Hydrogen in a three-quarter ball: Temple and Lehmann bounds

In atomic units, H = −½∇² − 1/r acts in the 3D continuum region r < 6, 0 < φ < 3π/2, with ψ = 0 at r = 6 and ψ = 0 on the flat part of the boundary. The wave function is regular at r = 0. Enclose E, the lowest level with the angular factor (sin θ)^(2/3) sin(2φ/3). Levels are counted within that sector.

Bounds, including intermediate ones, are rounded outwards (lower ones down, upper ones up). Gaps and percentages come from the printed numbers.

If E < ρ ≤ E₂, the second level, then (H − E)(H − ρ) ≥ 0. That gives Temple's E ≥ ⟨H⟩ − variance/(ρ − ⟨H⟩) whenever ⟨H⟩ < ρ. Removing the wall at r = 6 lowers every level, to the Coulomb level n = 2/3 + 2 = 8/3, so E₂ ≥ −1²/(2·(8/3)²) ≥ −0.07032. A share 0.5 of the kinetic energy holds −1/r above its level n = 5/3, −0.18/0.5. The other 0.5 sees the empty cavity, whose second level exceeds 0.7309, so E₂ ≥ 0.5·0.7309 − 0.18/0.5 = 0.005450. The tangent 1/r ≤ (187/288)/r² + 72/187 turns the empty cavity's Bessel order 7/6 into 1/4. That function's second positive zero exceeds 5.906, so E₂ ≥ 5.906²/72 − 72/187 ≥ 0.09942. Rounding down, take ρ = 0.09.

The angular factor is an eigenfunction of the angular Laplacian with eigenvalue −10/9. Put r = 6x and write the radial function as r^(2/3) f(x). On 0 < x < 1,
  Hf = [−3x f″ − 10f′ − 36f]/(216x).
The measure is x^(10/3) dx, and f needs f(1) = 0. The first three basis functions are
  f₁ = 1 − x,  Hf₁ = −(13/108)/x + 1/6
  f₂ = x − x²,  Hf₂ = −(5/108)/x − 5/108 + (1/6)x
  f₃ = x² − x³,  Hf₃ = −13/108 + (1/18)x + (1/6)x²
i, j | ⟨fᵢ, fⱼ⟩ | ⟨fᵢ, Hfⱼ⟩ | ⟨Hfᵢ, Hfⱼ⟩
1, 1 | 27/1976 | −7/6240 | 1031/1769040
1, 2 | 27/3344 | −1/3648 | 769/1415232
2, 2 | 27/5225 | 7/32604 | 16951/26889408
1, 3 | 27/5225 | 1/40128 | 1579/2954880
2, 3 | 27/7700 | 19/52800 | 59599/84509568
3, 3 | 27/10850 | 101/219450 | 68789/81259200

Alone, f₁ has ⟨H⟩ = −133/1620 ≈ −0.082 and variance 0.03591. Subtracting 0.03591/0.172 ≈ 0.209 gives E ≥ −0.291.
The 2×2 secular equation ε² − 0.288667ε − 0.0583442 ≈ 0 has roots −0.13704 and 0.42572 (rounded up), so E ≤ −0.13704. Lehmann's vector, which maximizes the Temple bound, is near
  f = 3f₁ − 2f₂ = 3 − 5x + 2x²,
  Hf = −(29/108)/x + 16/27 − (1/3)x,
with ⟨H⟩ = −38785/304884 ≈ −0.12721 and variance 0.010473. Subtracting 0.010473/0.21721 ≈ 0.04822 gives E ≥ −0.1755.
The 3×3 secular equation ε³ − 1.50404ε² + 0.153689ε + 0.0582867 ≈ 0 has roots −0.14702, 0.29162 and 1.3595 (rounded up), so E ≤ −0.14702. Lehmann's vector is near
  f = 6f₁ − 9f₂ + 4f₃ = 6 − 15x + 13x² − 4x³,
  Hf = −(11/36)/x + 101/108 − (23/18)x + (2/3)x²,
with ⟨H⟩ ≈ −0.1454 and variance 0.002908. Subtracting 0.002908/0.2354 ≈ 0.0124 gives E ≥ −0.1578.

More polynomials close the gap, which is given relative to Δ = E₂ − E ≈ 0.439:
functions | Ritz upper | Temple with Ritz's vector | Lehmann lower | gap/Δ | seconds
1 | −0.08 | −0.30 | −0.30 | 0.50 | 0.002
2 | −0.137 | −0.209 | −0.176 | 0.089 | 0.002
3 | −0.147 | −0.162 | −0.158 | 0.025 | 0.003
4 | −0.14795 | −0.14930 | −0.14885 | 0.0021 | 0.004
6 | −0.1479986 | −0.1480007 | −0.1479998 | 2.7e-6 | 0.008
8 | −0.14799870783 | −0.14799870845 | −0.14799870812 | 6.6e-10 | 0.01

The lower bound that each floor gives, with three functions (the last is min Hψ/ψ for a polynomial with one node):
floor | ρ | Lehmann
free atom | −0.07032 | −0.1793
shared kinetic energy | 0.00545 | −0.1630
inverse-square tangent | 0.09942 | −0.1568
local energy | 0.29 | −0.1517
At ρ = 0.09, raising the lower bound from −0.158 to −0.14799870812 closes 91% of the 3-function gap.

The sector's lowest level of H + g/r is concave in g, with slope ⟨1/r⟩. Local-energy bounds put it above −0.1045 at g = 0.1, above −0.1935 at g = −0.1 and below −0.1479 at g = 0. The two chords give 0.434 ≤ ⟨1/r⟩ ≤ 0.456.